Borromean windows of AABC and its parts, in hollow wells

Particles move in the three-dimensional continuum at zero total momentum, with H = Σkᵢpᵢ² + gΣxᵢⱼ v(rᵢⱼ), p = −i∇ and v(r) = −r² exp(−r). Here k = ħ²/2m is 1 for A, 1 for B and 1 for C, and x is 0 for AA, 1 for AB, 0.85 for AC and 0 for BC. Like particles are bosons. For AAB, AAC, ABC and AABC, numbered as written, bound the critical g above which H has negative spectrum. Which can be bound while none of their parts is?

Bounds are rounded outwards (lower ones down, upper ones up), which can only narrow a proved window. The table's ratios come from the printed bounds, and are also rounded outwards.

Counting nodes at zero energy shows that p² + gv first binds at g₀ ∈ [0.21685, 0.21686]. So a pair binds at g₀(kᵢ + kⱼ)/x, which is in [0.4337, 0.4338] for AB and [0.5102, 0.5103] for AC.
If the kinetic energy T is at least Σaᵢⱼpᵢⱼ², with each pᵢⱼ conjugate to rᵢⱼ, then H ≥ 0 for g ≤ g₀ min(a/x). The naive shares (kᵢ + kⱼ)/(number of bodies − 1) drop each pair's overall motion, and Hall and Post's (kᵢ + kⱼ)(mᵢ + mⱼ)/Σm do not. Better still, take a simplex with squared edges Dᵢⱼ, put (Dⱼₗ − Dᵢₗ)/2Dᵢⱼ of each spectator's pₗ into pᵢⱼ, match T whenever pᵢ = −pⱼ and the rest vanish, and tune D until a is nearly proportional to x. Shares and their equations are exact rationals, used unrounded, and decimals of a/x are rounded down. In the other direction, a trial state has negative energy above g = ⟨T⟩/⟨−Σxv⟩.

AAB. For AB, the naive a/x = 1 gives 0.2168, and Hall and Post's 4/3 gives 0.2891. Edges D₁₂ = 38 and D₁₃ = 26 give p₁₂ = (p₁ − p₂)/2 and p₁₃ = (p₁ − p₃)/2 − (3/13)p₂. Matching needs
a₁₂ + (361/338) a₁₃ = 2
(1/4) a₁₂ + (725/676) a₁₃ = 2
so T = (4/363) p₁₂² + (676/363) (p₁₃² + p₂₃²). Now a/x ≥ 1.862, and nothing binds up to 0.4037. A Gaussian with ⟨r²⟩ ≈ (82.1, 56.1) has ⟨T⟩ ≤ 0.1498 and ⟨Σxv⟩ ≤ −0.2545, so its energy is negative from g = 0.5887.

AAC. For AC, the naive a/x = 20/17 gives 0.2551, and Hall and Post's 1.568 gives 0.3400. Edges D₁₂ = 38 and D₁₃ = 26 give p₁₂ = (p₁ − p₂)/2 and p₁₃ = (p₁ − p₃)/2 − (3/13)p₂. Matching needs
a₁₂ + (361/338) a₁₃ = 2
(1/4) a₁₂ + (725/676) a₁₃ = 2
so T = (4/363) p₁₂² + (676/363) (p₁₃² + p₂₃²). Now a/x ≥ 2.190, and nothing binds up to 0.4749. A Gaussian with ⟨r²⟩ ≈ (82.1, 56.1) has ⟨T⟩ ≤ 0.1498 and ⟨Σxv⟩ ≤ −0.2163, so its energy is negative from g = 0.6926.

ABC. For AB and AC, the naive a/x = (1, 20/17) gives 0.2168, and Hall and Post's (4/3, 1.568) gives 0.2891. Edges D₁₂ = 29, D₁₃ = 89 and D₂₃ = 95 give p₁₂ = (p₁ − p₂)/2 + (3/29)p₃, p₁₃ = (p₁ − p₃)/2 + (33/89)p₂ and p₂₃ = (p₂ − p₃)/2 + (6/19)p₁. Matching needs
a₁₂ + 0.0167 a₁₃ + 0.0339 a₂₃ ≈ 2
0.1573 a₁₂ + a₁₃ + 0.6655 a₂₃ ≈ 2
0.3641 a₁₂ + 0.7583 a₁₃ + a₂₃ ≈ 2
so T ≈ 1.972 p₁₂² + 1.689 p₁₃² + 0.001129 p₂₃². Now a/x ≥ (1.971, 1.987), and nothing binds up to 0.4274. A Gaussian with ⟨r²⟩ ≈ (49.4, 70.6, 88.9) has ⟨T⟩ ≤ 0.1449 and ⟨Σxv⟩ ≤ −0.2292, so its energy is negative from g = 0.6322.

AABC. For AB and AC, the naive a/x = (2/3, 0.7843) gives 0.1445, and Hall and Post's (1, 20/17) gives 0.2168. Edges D₁₂ = 62, D₁₃ = 49, D₁₄ = 59 and D₃₄ = 64 give p₁₂ = (p₁ − p₂)/2, p₁₃ = (p₁ − p₃)/2 − (13/98)p₂ + (5/98)p₄, p₁₄ = (p₁ − p₄)/2 − (3/118)p₂ + (15/118)p₃ and p₃₄ = (p₃ − p₄)/2 + (5/64)(p₁ + p₂). Matching needs
a₁₂ + 0.8005 a₁₃ + 0.5521 a₁₄ ≈ 2
(1/4) a₁₂ + 1.1349 a₁₃ + 0.1623 a₁₄ + 0.1780 a₃₄ ≈ 2
(1/4) a₁₂ + 0.2353 a₁₃ + 1.2252 a₁₄ + 0.3342 a₃₄ ≈ 2
0.6072 a₁₃ + 0.7866 a₁₄ + a₃₄ ≈ 2
so T ≈ 0.01006 p₁₂² + 1.570 (p₁₃² + p₂₃²) + 1.328 (p₁₄² + p₂₄²) + 0.002046 p₃₄². Now a/x ≥ (1.569, 1.562), and nothing binds up to 0.3387. A Gaussian with ⟨r²⟩ ≈ (65.9, 53.0, 60.5, 66.9) has ⟨T⟩ ≤ 0.2325 and ⟨Σxv⟩ ≤ −0.4691, so its energy is negative from g = 0.4957.

Sums of correlated Gaussians (their number and time in brackets) give upper bounds. A cluster also has negative spectrum once any part of it does, which gives the better upper bound 0.4338 for ABC (from AB). The last column is the critical g relative to the g at which one of the cluster's pairs first binds, so it is at most 1.
cluster | critical g ≥ | ≤, small basis | ≤, large basis | ratio
AAB | 0.4037 | 0.4349 (8, 0.1 s) | 0.4306 (32, 0.9 s) | [0.930, 0.993]
AAC | 0.4749 | 0.5116 (8, 0.1 s) | 0.5066 (32, 0.9 s) | [0.930, 0.993]
ABC | 0.4274 | 0.4363 (8, 0.1 s) | 0.4348 (32, 0.8 s) | [0.985, 1.000]
AABC | 0.3387 | 0.4120 (10, 0.2 s) | 0.4084 (48, 4.2 s) | [0.780, 0.942]
AAB is bound with no bound part for 0.4306 < g ≤ 0.4337. AAC is bound with no bound part for 0.5066 < g ≤ 0.5102. For ABC no window below the pair's 0.4337 is proved. AABC has negative spectrum before any pair does, but AAB is only excluded up to 0.4037, so which of them binds first is undecided.